He⁺ in a spherical cavity with a harmonic potential: Temple and Lehmann bounds

In atomic units, H = −½∇² − 2/r + ½r² acts in the 3D continuum region r < 1, with ψ = 0 at r = 1. Enclose E, the lowest level with ℓ = 0. Levels are counted within that sector.

Bounds, including intermediate ones, are rounded outwards (lower ones down, upper ones up). Gaps and percentages come from the printed numbers.

If E < ρ ≤ E₂, the second level, then (H − E)(H − ρ) ≥ 0. That gives Temple's E ≥ ⟨H⟩ − variance/(ρ − ⟨H⟩) whenever ⟨H⟩ < ρ. The term ½r² is at least 0. Removing the wall at r = 1 lowers every level, to the Coulomb level n = 2, so E₂ ≥ −2²/(2·2²) = −0.5000. A share 0.32 of the kinetic energy holds −2/r above its level n = 1, −2/0.32. The other 0.68 sees the empty cavity, whose second level exceeds 19.73, so E₂ ≥ 0.68·19.73 − 2/0.32 ≥ 7.166. The tangent 2/r ≤ (1/8)/r² + 8 turns the empty cavity's Bessel order 1/2 into 0. That function's second positive zero exceeds 5.52, so E₂ ≥ 5.52²/2 − 8 ≥ 7.235. Rounding down, take ρ = 7.

Put r = x and write the radial function as f(x). On 0 < x < 1,
  Hf = [−x f″ − 2f′ − (4 − x³)f]/(2x).
The measure is x² dx, and f needs f(1) = 0. The first three basis functions are
  f₁ = 1 − x,  Hf₁ = −1/x + 2 + ½x² − ½x³
  f₂ = x − x²,  Hf₂ = −1/x + 1 + 2x + ½x³ − ½x⁴
  f₃ = x² − x³,  Hf₃ = −3 + 4x + 2x² + ½x⁴ − ½x⁵
i, j | ⟨fᵢ, fⱼ⟩ | ⟨fᵢ, Hfⱼ⟩ | ⟨Hfᵢ, Hfⱼ⟩
1, 1 | 1/30 | 1/210 | 1769/5040
1, 2 | 1/60 | 11/560 | 1055/2016
2, 2 | 1/105 | 89/2520 | 5729/6930
1, 3 | 1/105 | 47/2520 | 1693/3465
2, 3 | 1/168 | 163/5040 | 11899/13860
3, 3 | 1/252 | 443/13860 | 95729/90090

Alone, f₁ has ⟨H⟩ = 1/7 ≈ 0.14 and variance 10.51. Subtracting 10.51/6.86 ≈ 1.53 gives E ≥ −1.39.
The 2×2 secular equation 336ε² − 4808ε − 1843 = 0 has roots −0.37356 and 14.684 (rounded up), so E ≤ −0.37356. Lehmann's vector, which maximizes the Temple bound, is near
  f = 5f₁ − 3f₂ = 5 − 8x + 3x²,
  Hf = −2/x + 7 − 6x + (5/2)x² − 4x³ + (3/2)x⁴,
with ⟨H⟩ = −4/11 ≈ −0.364 and variance 1.098. Subtracting 1.098/7.364 ≈ 0.149 gives E ≥ −0.513.
The 3×3 secular equation 792ε³ − 44736ε² + 456201ε + 185294 = 0 has roots −0.39106, 13.931 and 42.946 (rounded up), so E ≤ −0.39106. Lehmann's vector is near
  f = 28f₁ − 27f₂ + 9f₃ = 28 − 55x + 36x² − 9x³,
  Hf = −1/x + 2 − 18x + 32x² − (55/2)x³ + 18x⁴ − (9/2)x⁵,
with ⟨H⟩ = −18245/46684 ≈ −0.390819 and variance 0.01310. Subtracting 0.01310/7.391 ≈ 0.001772 gives E ≥ −0.39260.

More polynomials close the gap, which is given relative to Δ = E₂ − E ≈ 13.9:
functions | Ritz upper | Temple with Ritz's vector | Lehmann lower | gap/Δ | seconds
1 | 0.2 | −1.4 | −1.4 | 0.12 | 0.002
2 | −0.37 | −0.54 | −0.52 | 0.011 | 0.003
3 | −0.3910 | −0.3934 | −0.3925 | 1.1e-4 | 0.003
4 | −0.391167 | −0.391206 | −0.391189 | 1.6e-6 | 0.005
6 | −0.391168535 | −0.391168586 | −0.391168559 | 1.7e-9 | 0.008

The lower bound that each floor gives, with three functions (the last is min Hψ/ψ for a polynomial with one node):
floor | ρ | Lehmann
free atom | −0.5 | no bound
shared kinetic energy | 7.166 | −0.39240
inverse-square tangent | 7.235 | −0.39238
local energy | 13.4 | −0.39122
At ρ = 7, raising the lower bound from −0.3925 to −0.391168559 closes 89% of the 3-function gap.

The sector's lowest level of H + gr² is concave in g, with slope ⟨r²⟩. Local-energy bounds put it above −0.369527 at g = 0.1, above −0.412852 at g = −0.1 and below −0.391168 at g = 0. The two chords give 0.21641 ≤ ⟨r²⟩ ≤ 0.21684.